Foreseeing from small pieces where a 2-RDM bound needs help: 8 electrons in 7 orbitals of aminocarbene with its C–N bond stretched to 2.60 Å

Aminocarbene (CH₃N, SMILES [CH]N), with its C–N bond stretched from 1.30 to 2.60 Å. Bond lengths in Å: C–H3 1.11. We keep 8 electrons in 7 localized RHF/cc-pVDZ orbitals, and freeze the other 8. Filled in the mean field: 1 = σ(C–H3), 2 = sp(C), 3 = σ(C–N), 4 = p(N). Empty: 5 = σ*(C–N), 6 = p(C), 7 = σ*(C–H3).

H = Σ h_pq E_pq + ½ Σ (pq|rs)(E_pq E_rs − δ_qr E_ps), where E_pq = a_p†a_q + b_p†b_q, and a and b annihilate up and down electrons. Our bounds are for this finite model, defined by these rounded integrals, with h_pq = h_qp, (pq|rs) = (qp|rs) = (rs|pq) and all others zero. Repulsion integrals under 8 were replaced by their mean field. All energies are in millihartree.
h11 = −3240, h22 = −3052, h33 = −3254, h44 = −2672, h55 = −2999, h66 = −2910, h77 = −2326, h12 = −190, h13 = −15, h15 = −29, h17 = −321, h23 = −80, h25 = −95, h27 = −38, h35 = 46, h37 = −22, h46 = −6, h57 = −44
(11|11) = 724, (11|22) = 425, (11|33) = 256, (11|44) = 181, (11|55) = 411, (11|66) = 499, (11|77) = 638, (22|22) = 659, (22|33) = 280, (22|44) = 197, (22|55) = 459, (22|66) = 560, (22|77) = 437, (33|33) = 571, (33|44) = 524, (33|55) = 422, (33|66) = 282, (33|77) = 248, (44|44) = 626, (44|55) = 348, (44|66) = 204, (44|77) = 177, (55|55) = 489, (55|66) = 451, (55|77) = 395, (66|66) = 601, (66|77) = 476, (77|77) = 622
(12|12) = 13, (15|15) = 28, (16|16) = 39, (17|17) = 154, (23|23) = 15, (25|25) = 64, (26|26) = 94, (27|27) = 36, (34|34) = 80, (35|35) = 124, (45|45) = 14, (46|46) = 10, (56|56) = 23, (57|57) = 20, (67|67) = 26
(11|12) = 20, (11|13) = −8, (11|17) = 12, (11|25) = −11, (11|27) = 55, (11|35) = 94, (11|37) = 11, (11|46) = 30, (22|15) = −11, (22|17) = 111, (22|27) = −51, (22|35) = 104, (22|46) = 34, (22|57) = −23, (33|13) = 10, (33|15) = 13, (33|17) = 34, (33|23) = 15, (33|25) = 33, (33|35) = −139, (33|46) = −30, (33|57) = 10, (44|15) = 9, (44|17) = 16, (44|23) = 9, (44|25) = 25, (44|35) = −142, (44|46) = −52, (44|57) = 9, (55|12) = 16, (55|15) = 9, (55|17) = 91, (55|23) = 9, (55|25) = 24, (55|35) = 11, (66|12) = 24, (66|17) = 117, (66|35) = 98, (66|46) = 37, (77|12) = 8, (77|13) = −8, (77|17) = −12, (77|27) = 40, (77|35) = 88, (77|37) = 10, (77|46) = 28
(12|17) = 20, (12|25) = −8, (12|27) = 15, (13|15) = 14, (13|25) = 11, (13|57) = 9, (15|23) = 11, (15|25) = 23, (15|37) = 8, (15|57) = 20, (16|26) = 35, (16|67) = 28, (17|27) = −17, (17|35) = 30, (17|46) = 9, (23|25) = 30, (24|26) = 9, (25|27) = −13, (25|57) = 15, (26|56) = 9, (26|67) = 24, (34|45) = −24, (35|46) = 27, (36|56) = 10, (37|57) = 8

We want to raise a lower bound on the energy E of the lowest singlet. In a large molecule, trying every condition would be too slow. Can small pieces of it, as in the method of increments, tell us which to add? The variational 2-RDM (two-electron reduced density matrix) lower bound, or bootstrap, is a semidefinite program. Its unknowns are the one- and two-body moments (expectation values), and it minimizes ⟨H⟩ under conditions that the true state meets. The moments that it finds, the minimizer, need not be those of any state. They can be taken real, and averaged over spin rotations and the changes of orbitals' signs that leave H unchanged. We start with the sum rules ⟨N⟩ = 8, ⟨E_pq N⟩ = 8⟨E_pq⟩ and ⟨S²⟩ = 0, and with ⟨O†O⟩ ≥ 0 for every O that removes two electrons (the P condition), adds two (Q) or moves one (G). At each step we try several further conditions, and keep the cheapest that gains at least three quarters as much as the best.

For orbital 1, say, α1 = a1†a1, β1 = b1†b1, α1′ = 1 − α1, n1 = E11, m1 = 2 − n1, S1 is its spin, and s1 and d1 project on single and double occupation. A configuration lists the number of electrons in each orbital. The upper bound comes from a truncated configuration-interaction (CI) trial state, here multireference CISD (up to two electrons moved from 2222000 or 2221010), at −14680.042. Its main configurations, with their weights rounded down, are 2222000 89.9%, 2221010 2.9%, 2022020 2.0%, 2211110 1.2%, 2202200 1.1%, 0222002 0.74%. We build several such states with the help of full CI, which is affordable here, and pick one with a small error. Full CI also guides the search, by showing how much is left to gain. Numbers are computed in floating point unless they are called proved. Proved bounds are rounded outwards. Unproved energies and gains can be off by 1 in their last digit, as we round them so that they add up. Working uses the printed numbers, an expectation value given without working uses the unrounded moments, and a 0 may be a small number rounded.

We group each empty orbital with the filled one with which it has the largest exchange integral (pq|pq), which gives {1,7}, {2,6}, {3,5} and {4}. A piece is a few of these groups, with the other orbitals frozen at their mean-field occupations. P, Q and G are exact for two electrons or two holes, so the error starts with pairs of groups. We compare them with the lowest singlet of each such piece that has two to four empty orbitals.
piece | filled orbitals | largest integral that excites both | gap
{1,2,6,7} | σ(C–H3) and sp(C) | (16|26) = 35 | 2.093
{1,3,5,7} | σ(C–H3) and σ(C–N) | (17|35) = 30 | 1.354
{2,3,5,6} | sp(C) and σ(C–N) | none | 0.601
If these errors simply added, the whole bound's would be 4.048.

Step 1. P, Q and G give −14697.441, which leaves a gap of 17.399. We show a few of the moments, rounded, in units of 10⁻³. We mostly pick ones that differ a lot from the trial state's, or that a test below depends on.
moment | meaning | trial state | minimizer
d6 | p(C) doubly occupied | 23 | 35
m4 | holes in p(N) | 51 | 192
n5 | electrons in σ*(C–N) | 57 | 174
m3n5 | holes in σ(C–N) times electrons in σ*(C–N) | 64 | 75
m4n5 | holes in p(N) times electrons in σ*(C–N) | 21 | 182
S4·S6 | spin correlation of p(N) and p(C) | −36 | −103
E53 | an electron from σ(C–N) to σ*(C–N) | 1 | −48
Against the trial state, the minimizer changes the terms of H that move no electrons by +40.40. Among the others, it saves most on moving an electron from σ(C–N) to σ*(C–N) (−10.32), then a pair from σ(C–H3) to σ*(C–H3) (−9.13), then a pair from sp(C) to σ*(C–N) (−7.33).
With K = n5 + n6 + n7 electrons excited, ⟨K(K − 1)⟩/⟨K⟩ would be 1 for double excitations alone. It is 0.86 in the trial state and 1.50 in the minimizer, whose excitations come in larger bunches.

To find the numbered tests, we scan thousands of simple inequalities at the minimizer, and pick a few that it breaks, favouring short ones with a large estimated gain.

(1) X = α3′ + α4′ + β4′ − α5 takes integer values, so X(X − 1) ≥ 0.
⟨½X(X − 1)⟩ = ⟨α5 + α3′α4′ + α3′β4′ − α3′α5 + α4′β4′ − α4′α5 − β4′α5⟩ = 87 + 5 + 5 − 24 + 4 − 50 − 41 = −14, which is impossible. The trial state gives 6.6.

(2) The spin of p(N) can couple to p(C) only while that holds one electron, and S4·S6 is −¾ in a singlet and ¼ in a triplet. So S4·S6 ≥ −¾ s6.
⟨¾ s6 + S4·S6⟩ = ¾(120) + (−103) = −13, which is impossible. The trial state gives 0.1.

Erdahl's T1 condition is ⟨O†O + OO†⟩ ≥ 0 for any sum O of products of three annihilators. The three-body terms cancel. T2 is like T1, but for products of a creator followed by two annihilators. Braces limit O to some orbitals. Doublet or quartet limits O to that spin. We can ask that a few orbitals have a positive reduced density matrix, with only the electron numbers and spins that the other orbitals can complete. Its higher moments are new unknowns, shared with any other condition on those orbitals.
A condition's cost is its number of Lagrange multipliers: one for an equation or inequality, and r(r + 1)/2 for each spin block with r rows, which makes 3724 for P, Q and G. Its gain is the rise in the bound when we add it and solve again. Its gain in its piece is defined in the same way, for the piece made of its own orbitals, with the conditions kept so far that lie there.
condition | cost | gain in its piece | gain
T1 on {1,2,6,7} | 220 | 1.995 | 1.403
T1 on {1,3,5,7} | 220 | 1.310 | 0.540
quartet T2 on {1,2,6,7} | 300 | 1.995 | 2.033
quartet T2 on {2,3,5,6} | 300 | 0.597 | 0.035
density matrix of {1,3,5,7} | 902 | 1.354 | 1.894
density matrix of {2,3,5,6} | 902 | 0.601 | 2.047
We keep quartet T2 on {1,2,6,7}, and the gap falls to 15.366.

Step 2.
moment | meaning | trial state | minimizer
m4 | holes in p(N) | 51 | 180
m1n7 | holes in σ(C–H3) times electrons in σ*(C–H3) | 34 | 60
S4·S6 | spin correlation of p(N) and p(C) | −36 | −100
E53 | an electron from σ(C–N) to σ*(C–N) | 1 | −47
E21² | a pair from σ(C–H3) to sp(C) | 13 | 26
⟨K(K − 1)⟩/⟨K⟩ is 1.44, against 0.86 in the trial state.

The negative eigenvalues of the whole T1 matrix, over spin orbitals, add up to −376 in those units, with most weight on products of the orbitals 256 (15%), 127 (10%), 266 (6%) and 167 (5%). Those of T2 add up to −1827, led by 4†26 (5%), 2†26 (3%), 5†26 (3%) and 6†17 (3%).

(3) This tests the amplitude for moving a pair from σ(C–H3) to sp(C) with the T1 operators u = a1b1a7 and v = a2b2a7, writing (u,v) for ⟨u†v + vu†⟩.
(u,u) = ⟨α1β1α7 + α1′β1′α7′⟩ = ⟨α7 + α1′β1′ − α1′α7 − β1′α7⟩ = 17 + 14 − 15 − 15 = 1
(v,v) = ⟨α2β2α7 + α2′β2′α7′⟩ = ⟨α7 + α2′β2′ − α2′α7 − β2′α7⟩ = 17 + 48 − 10 − 10 = 45
(u,v) = ⟨a2†b2†b1a1⟩ = 13
For O = 5u − v, (O,O) = 25(1) + 45 − 10(13) = −60, which is impossible. The trial state gives 10.3.

(4) This tests the amplitude for moving an electron from σ(C–H3) to sp(C) with the T2 operators u = b4†a2a6, v = b4†a1a6 and w = b2†a4a6.
(u,u) = ⟨α2β4′α6 + α2′β4α6′⟩ = ⟨α2′ − α2′β4′ − α2′α6 + β4′α6⟩ = 57 − 30 − 40 + 6 = −7, which is already impossible
(v,v) = ⟨α1β4′α6 + α1′β4α6′⟩ = ⟨α1′ − α1′β4′ − α1′α6 + β4′α6⟩ = 18 − 5 − 8 + 6 = 11
(w,w) = ⟨β2′α4α6 + β2α4′α6′⟩ = ⟨α4′ − β2′α4′ + β2′α6 − α4′α6⟩ = 90 − 30 + 46 − 73 = 33
(u,v) = ⟨−a2†a1 + a2†a1β4′ + a2†a1α6⟩ = −4 + (−5) + (−1) = −10
(u,w) = ⟨−a4†b4†b2a2⟩ = −6
(v,w) = ⟨−a4†b4†b2a1⟩ = −3
For O = 4u + 2v + w, (O,O) = 16(−7) + 4(11) + 33 + 16(−10) + 8(−6) + 4(−3) = −255, which is impossible. The trial state gives 109.

T2′ extends T2 by letting each of its two squares add its own single annihilators, on any of the same orbitals, to O.
condition | cost | gain in its piece | gain
T1 on {1,2,6,7} | 220 | 0.000 | 1.264
T1 on {2,3,5,6} | 220 | 0.597 | 0.904
quartet T2 on {1,3,5,7} | 300 | 1.310 | 0.664
density matrix of {1,3,5,7} | 902 | 1.354 | 1.712
density matrix of {2,3,5,6} | 902 | 0.601 | 1.971
T1 on {1,2,3,5,6,7} | 2695 | 3.436 | 5.856
T2′ on {2,3,5,6} | 2928 | 0.601 | 0.987
We keep T1 on {1,2,3,5,6,7}, and the gap falls to 9.510.

Step 3. The unit is now 10⁻⁴.
moment | meaning | trial state | minimizer
m4 | holes in p(N) | 507 | 1432
m2m4 | holes in sp(C) times holes in p(N) | 60 | 711
S4·S6 | spin correlation of p(N) and p(C) | −364 | −836
E53 | an electron from σ(C–N) to σ*(C–N) | 8 | −300
E64 | an electron from p(N) to p(C) | 2209 | 2720
⟨K(K − 1)⟩/⟨K⟩ is 1.36, against 0.86 in the trial state.

(5) This tests the amplitude for moving an electron from p(N) to p(C) with the T2 operators u = b4†a2a6 and v = b6†a2a6.
(u,u) = ⟨α2β4′α6 + α2′β4α6′⟩ = ⟨α2′ − α2′β4′ − α2′α6 + β4′α6⟩ = 503 − 202 − 347 + 56 = 10
(v,v) = ⟨α2α6β6′ + α2′α6′β6⟩ = ⟨α6 − α2′α6 + α2′β6 − α6β6⟩ = 827 − 347 + 359 − 281 = 558
(u,v) = ⟨b6†b4α2′ − b6†b4α6⟩ = 92 − (−155) = 247
For O = 3u − v, (O,O) = 9(10) + 558 − 6(247) = −834, which is impossible. The trial state gives 486.

From here on, if no candidate gains much, we also try T2′ on one or two pieces of three groups, which we pick by an estimate on the whole molecule.
condition | cost | gain in its piece | gain
T1 on {1,3,4,5,7} | 875 | 1.296 | 0.000
density matrix of {1,3,5,7} | 902 | 1.354 | 0.691
density matrix of {2,3,5,6} | 902 | 0.601 | 0.625
T2′ on {1,2,4,6,7} | 10455 | 0.278 | 1.393
T2′ on {1,2,3,5,6,7} | 30201 | 2.040 | 4.986
We keep T2′ on {1,2,3,5,6,7}, and the gap falls to 4.524.

At two of the three steps, a condition with the largest gain in its piece also gained most in the whole. These three additions cost 33196. Leaving out each addition in turn would lose 0.000, 0.022 and 4.986. So quartet T2 on {1,2,6,7} could now be dropped. For comparison, P, Q and G would leave 9.444 with all of T1 at a cost of 6958, or 2.889 with all of T2′ at a cost of 74781.

For the conditions that we kept, the Lagrange multipliers write H as a constant plus terms with nonnegative expectation values (a sum-of-squares certificate, too long to print). Rounding them and the trial state, checking in exact arithmetic and rounding the result outwards proves −14684.567 ≤ E ≤ −14680.042.
Evaluating the certificate in the trial state shows where the remaining gap is, rounded so as to add up: 0.134 in P, 0.946 in Q, 1.258 in G, 0.084 in T1 on {1,2,3,5,6,7} and 2.102 in T2′ on {1,2,3,5,6,7}. The other condition has under 0.001. Full CI gives −14682.585, so 2.543 of the gap is the trial state's own error.